A quantum dot of 19 unit cubes in three layers

Layer 1:
A B ·
C D ·
E F ·

Layer 2:
G H ·
I J ·
K L M

Layer 3:
N O ·
P Q ·
R S ·

Layers are stacked along z, with x to the right and y up the page. Bound the lowest eigenvalue λ of the continuum −∇² in the union of A to S, with ψ = 0 on its surface. How is the kinetic energy shared between the directions?

Bounds, including the ranges in percent, are rounded outwards (lower ones down, upper ones up). Gaps and those ranges come from the printed bounds.

Enlarging the dot lowers λ, so the enclosing 3×3×3 box gives λ ≥ π²(1/9 + 1/9 + 1/9) ≥ 3.289. The ball of the same volume 19, with a radius just under 1.6554, lies lower too (Faber–Krahn), so λ ≥ π²/1.6554² ≥ 3.601. Along a wall-to-wall chord of length ℓ, the kinetic energy is at least π²/ℓ² per unit probability. Summed over the axis-parallel chords through a point, 1/ℓ² is 1/9 + 1/9 + 1/9 = 1/3 in K and L; 1/9 + 1/9 + 1/4 = 17/36 in A, B, C, D, E, F, G, H, I, J, N, O, P, Q, R and S; 1/9 + 1 + 1 = 19/9 in M. So λ ≥ π²/3 ≥ 3.289.

A plane section, which costs at least its own lowest level (certified separately), can replace two of the chords. Each cube then pays for its section and for the chord normal to it.

normal | sections and their lower bounds | a cheapest cube | λ ≥
x | ACEGIKNPR, BDFHJLOQS 2.19; M 19.73 | K: 2.19 + π²/9 | 3.28
y | EFKLMRS 3.26; ABGHNO, CDIJPQ 3.56 | E: 3.26 + π²/9 | 4.35
z | GHIJKLM 3.47; ABCDEF, NOPQRS 3.56 | G: 3.47 + π²/9 | 4.56

The inscribed 2×3×3 box ABCDEFGHIJKLNOPQRS gives λ ≤ 17π²/36 ≤ 4.661. A better trial state mixes the normalized ground states of two boxes, each extended by zero: u₁ on ABCDEFGHIJKLNOPQRS (2×3×3, level 4.661) and u₂ on KLM (3×1×1, level 20.84). Where they overlap, (∫uᵢuⱼ, ∫∇uᵢ·∇uⱼ) is (0.207, 0.684) for u₁u₂. These are rounded to the safe side, and ψ = 50u₁ + u₂ has ∫ψ² ≥ 2521.7 and ∫|∇ψ|² ≤ 11741.74, so λ ≤ 4.657.

Hersch's method gives each shared face its own number p, and adds p∫ψ² over that face to the energy on one side and −p∫ψ² on the other, which changes nothing in total. Each cube then separates into intervals with these Robin coefficients at their ends (∞ at walls), and λ is at least the lowest cube's level. The table gives each interval's two coefficients and its ground state, with rounded constants and coordinates measured within the cube, and adds up the exact levels, each rounded down.

cube | x ends: ground state | y | z | level ≥
A | (∞, 0): sin(πx/2) | (−0.62, ∞): sin(1.03(1−y)) | (∞, −0.61): sin(1.04z) | 2.467 + 1.057 + 1.082 = 4.606
B | (0, ∞): cos(πx/2) | (−0.63, ∞): sin(1.02(1−y)) | (∞, −0.6): sin(1.05z) | 2.467 + 1.031 + 1.108 = 4.606
C | (∞, −0.02): sin(1.56x) | (0.58, 0.62): cos(1.04y − 0.51) | (∞, −0.61): sin(1.04z) | 2.427 + 1.088 + 1.082 = 4.597
D | (0.02, ∞): sin(1.58(1−x)) | (0.51, 0.63): cos(1.02y − 0.46) | (∞, −0.62): sin(1.03z) | 2.507 + 1.036 + 1.057 = 4.600
E | (∞, −0.1): sin(1.50x) | (∞, −0.58): sin(1.08y) | (∞, −0.57): sin(1.09z) | 2.263 + 1.159 + 1.184 = 4.606
F | (0.1, ∞): sin(1.63(1−x)) | (∞, −0.51): sin(1.15y) | (∞, −0.79): sin(0.777z) | 2.663 + 1.333 + 0.604 = 4.600
G | (∞, 0): sin(πx/2) | (−0.63, ∞): sin(1.02(1−y)) | (0.61, 0.61): cos(1.05z − 0.53) | 2.467 + 1.031 + 1.105 = 4.603
H | (0, ∞): cos(πx/2) | (−0.62, ∞): sin(1.03(1−y)) | (0.6, 0.6): cos(1.04z − 0.52) | 2.467 + 1.057 + 1.089 = 4.613
I | (∞, −0.04): sin(1.54x) | (0.59, 0.63): cos(1.05y − 0.51) | (0.61, 0.61): cos(1.05z − 0.53) | 2.386 + 1.105 + 1.105 = 4.596
J | (0.04, ∞): sin(1.60(1−x)) | (0.4, 0.62): cos(0.964y − 0.39) | (0.62, 0.62): cos(1.06z − 0.53) | 2.546 + 0.930 + 1.121 = 4.597
K | (∞, −0.02): sin(1.56x) | (∞, −0.59): sin(1.06y) | (0.57, 0.57): cos(1.02z − 0.51) | 2.427 + 1.133 + 1.039 = 4.599
L | (0.02, 3.89): sin(1.27(1−x) + 0.32) | (∞, −0.4): sin(1.26y) | (0.79, 0.79): cos(1.18z − 0.59) | 1.614 + 1.598 + 1.392 = 4.604
M | (−3.89, ∞): sinh(3.89(1−x)) | (∞, ∞): sin(πy) | (∞, ∞): sin(πz) | −15.107 + 9.869 + 9.869 = 4.631
N | (∞, 0): sin(πx/2) | (−0.62, ∞): sin(1.03(1−y)) | (−0.61, ∞): sin(1.04(1−z)) | 2.467 + 1.057 + 1.082 = 4.606
O | (0, ∞): cos(πx/2) | (−0.63, ∞): sin(1.02(1−y)) | (−0.6, ∞): sin(1.05(1−z)) | 2.467 + 1.031 + 1.108 = 4.606
P | (∞, −0.02): sin(1.56x) | (0.58, 0.62): cos(1.04y − 0.51) | (−0.61, ∞): sin(1.04(1−z)) | 2.427 + 1.088 + 1.082 = 4.597
Q | (0.02, ∞): sin(1.58(1−x)) | (0.51, 0.63): cos(1.02y − 0.46) | (−0.62, ∞): sin(1.03(1−z)) | 2.507 + 1.036 + 1.057 = 4.600
R | (∞, −0.1): sin(1.50x) | (∞, −0.58): sin(1.08y) | (−0.57, ∞): sin(1.09(1−z)) | 2.263 + 1.159 + 1.184 = 4.606
S | (0.1, ∞): sin(1.63(1−x)) | (∞, −0.51): sin(1.15y) | (−0.79, ∞): sin(0.777(1−z)) | 2.663 + 1.333 + 0.604 = 4.600

Hence λ ≥ 4.596, set by I, which beats the planes' 4.56. Subdividing tightens this. Each row below uses the optimal p on its grid for the lower bound, and Rayleigh–Ritz with piecewise triquadratic functions for the upper one. Graded parts grow as 1:3:5 from both ends.

parts per side | numbers p | functions | lower | upper | gap/upper | time
1 | 34 | 77 | 4.601 | 4.661 | 1.3% | 10 ms
2 equal | 364 | 883 | 4.611 | 4.636 | 0.54% | 70 ms
4 equal | 3280 | 8327 | 4.620 | 4.632 | 0.26% | 0.9 s
4 graded | 3280 | 8327 | 4.6240 | 4.6312 | 0.16% | 1.2 s
6 graded | 11484 | 29627 | 4.6269 | 4.6305 | 0.078% | 11 s

Let T be the ground state's kinetic energy along one axis. Multiplying that term by t is the same as dividing lengths along the axis by √t, and the new level is at most 4.6305 + (t − 1)T.

axis | t | lower | upper | hence
x | 0.64 | 3.7539 | 3.7579 | T ≤ 2.44
x | 1.44 | 5.680 | 5.693 | T ≥ 2.38
y | 0.64 | 4.2237 | 4.2317 | T ≤ 1.13
y | 1.44 | 5.1107 | 5.1173 | T ≥ 1.09
z | 0.64 | 4.2255 | 4.2331 | T ≤ 1.13
z | 1.44 | 5.1098 | 5.1165 | T ≥ 1.08

With 4.6269 ≤ λ ≤ 4.6305, T is 51% to 53% of λ along x (the best trial state has 52.2%), 23% to 25% of λ along y (the best trial state has 23.9%) and 23% to 25% of λ along z (the best trial state has 23.9%).